Casimir inequalities for the spin-(½, 1) Heisenberg asymmetric sawtooth chain

Each cell n ∈ ℤ has spins aₙ and bₙ of lengths ½ and 1 (ħ = 1), and

H = Σₙ [2 aₙ·bₙ + 3 bₙ·aₙ₊₁ + aₙ·aₙ₊₁].

Bound the ground-state energy per cell, e, in exact rationals by adding angular momenta.

Bounds and percentage ranges are rounded outwards (lower ends down, upper ends up), but a fraction's decimal after ≈ is rounded to the nearest. The gap and percentages come from the printed bounds.

Averaged over n, let x = ⟨aₙ·bₙ⟩, y = ⟨bₙ·aₙ₊₁⟩ and z = ⟨aₙ·aₙ₊₁⟩, so that e = 2x + 3y + z. A block here is two groups of spins, with one coupling inside each and one between them. The pairs in a group of total length A add up to [A(A + 1) − Σs(s + 1)]/2, and groups of lengths A ≥ B have a scalar product in [−B(A + 1), AB]. A block's lowest level is a linear inequality on the means, and a linear program combines these.

Single bonds give x ≥ −1, y ≥ −1 and z ≥ −3/4, so e ≥ −2 − 3 − 3/4 = −23/4 = −5.75.

Blocks of three spins:
- a₂·(b₁ + b₂) ≥ −½×(2 + 1), so x + y ≥ −3/2 (the last optimum had −2).
- With a₁ + b₁ of length ½ or 3/2, 3 a₂·(a₁ + b₁) + a₁·b₁ is at least −9/4 − 1 = −13/4 or −15/4 + 1/2 = −13/4, so x + 3y + 3z ≥ −13/4 (was −25/4).
Then e = (5/3)(x + y) + (1/3)(x + 3y + 3z) + (1/3)y ≥ −5/2 − 13/12 − 1/3 = −47/12 ≈ −3.9167. An optimal point is x = −1/2, y = −1, z = 1/12. Such blocks of four, five or six gain nothing in x, y and z alone.

Bring in the uncoupled p = ⟨bₙ·bₙ₊₁⟩ and q = ⟨bₙ·aₙ₊₂⟩, which must cancel in the end:
- With b₁ + b₂ + a₃ of length ½, 3/2 or 5/2, 3 a₂·(b₁ + b₂ + a₃) + b₁·b₂ + b₁·a₃ + b₂·a₃ is at least −9/4 − 2 = −17/4, −15/4 − 1/2 = −17/4 or −21/4 + 2 = −13/4, so 3x + 4y + 3z + p + q ≥ −17/4.
- With b₂ + a₃ of length ½ or 3/2, −3 b₁·(b₂ + a₃) + 2 b₂·a₃ is at least −3/2 − 2 = −7/2 or −9/2 + 1 = −7/2, so 2y − 3p − 3q ≥ −7/2.
Then e = (x + y) + (1/3)(3x + 4y + 3z + p + q) + (4/9)y + (1/9)(2y − 3p − 3q) ≥ −3/2 − 17/12 − 4/9 − 7/18 = −15/4 = −3.75. An optimal point is x = −1/2, y = −1, z = 1/4, p = 1, q = −1/2.

All two-group blocks of up to six among seven consecutive spins (ordered a₁, b₁, a₂, …), with 12 unknowns, stay at −15/4. The uncoupled p and q were picked with hindsight, by trying subsets of the means in this program's certificate.

From above, take products of blocks in which two groups at full length are coupled to their least total spin. The projection theorem gives the moments, and a bond between blocks has their product. Periods of 1, 2, 3 and 4 cells were searched.
- Single spins, repeated every cell: point a₁ up and b₁ down. Then x = −1/2, y = −1/2 and z = 1/4, so e ≤ −9/4 = −2.25.
- Pairs, repeated every cell: couple b₁ with a₂ to total spin ½, pointing up, so that ⟨b₁·a₂⟩ = −1, ⟨bᶻ₁⟩ = 2/3 and ⟨aᶻ₂⟩ = −1/6. Then x = −1/9, y = −1 and z = 1/36, so e ≤ −115/36 ≈ −3.1944.
- Up to five spins: nothing lower was found.

Numerically, locally translation-invariant density matrices on 9 spins certify e ≥ −3.54537 (2 s for the best cluster tried), and a matrix-product state of bond dimension 32 certifies e ≤ −3.54523 (0.4 s). The gap between the rational bounds −15/4 and −115/36 is 0.556, about 16% of |e| ≈ 3.54523. By the numerical bounds, the rational lower bound's own error is 36 to 37% of that gap.

The matrix-product state has x = −0.538, y = −0.873, z = 0.149, p = 0.782 and q = −0.265 (uncertified). Its excess over −15/4 is the sum of each inequality's slack times its multiplier:

inequality | slack | multiplier | product
x + y ≥ −3/2 | 0.089 | 1 | 0.089
3x + 4y + 3z + p + q ≥ −17/4 | 0.108 | 1/3 | 0.036
y ≥ −1 | 0.127 | 4/9 | 0.056
2y − 3p − 3q ≥ −7/2 | 0.203 | 1/9 | 0.023

These products, from the rounded means, add up to 0.204.

With coupling J on the z bonds, e = 2x + 3y + Jz. Keep to coupled pairs. Other blocks then matter too:
- With a₁ + a₂ of length 0 or 1, b₁·(a₁ + a₂) + 2 a₁·a₂ is at least 0 − 3/2 = −3/2 or −2 + 1/2 = −3/2, so x + y + 2z ≥ −3/2.
- a₂·(a₁ + b₁ + a₃) ≥ −½×(2 + 1), so y + 2z ≥ −3/2.
- a₂·(a₁ + a₃) ≥ −½×(1 + 1), so z ≥ −1/2.

J | optimal x, y, z | e ≥
0 to 3/2 | −1/2, −1, 1/12 | −4 + (1/12)J
3/2 to 9/2 | −5/8, −7/8, 0 | −31/8
9/2 to 6 | 0, −2/3, −5/12 | −2 − (5/12)J
6 to 12 | 0, −1/2, −1/2 | −3/2 − (1/2)J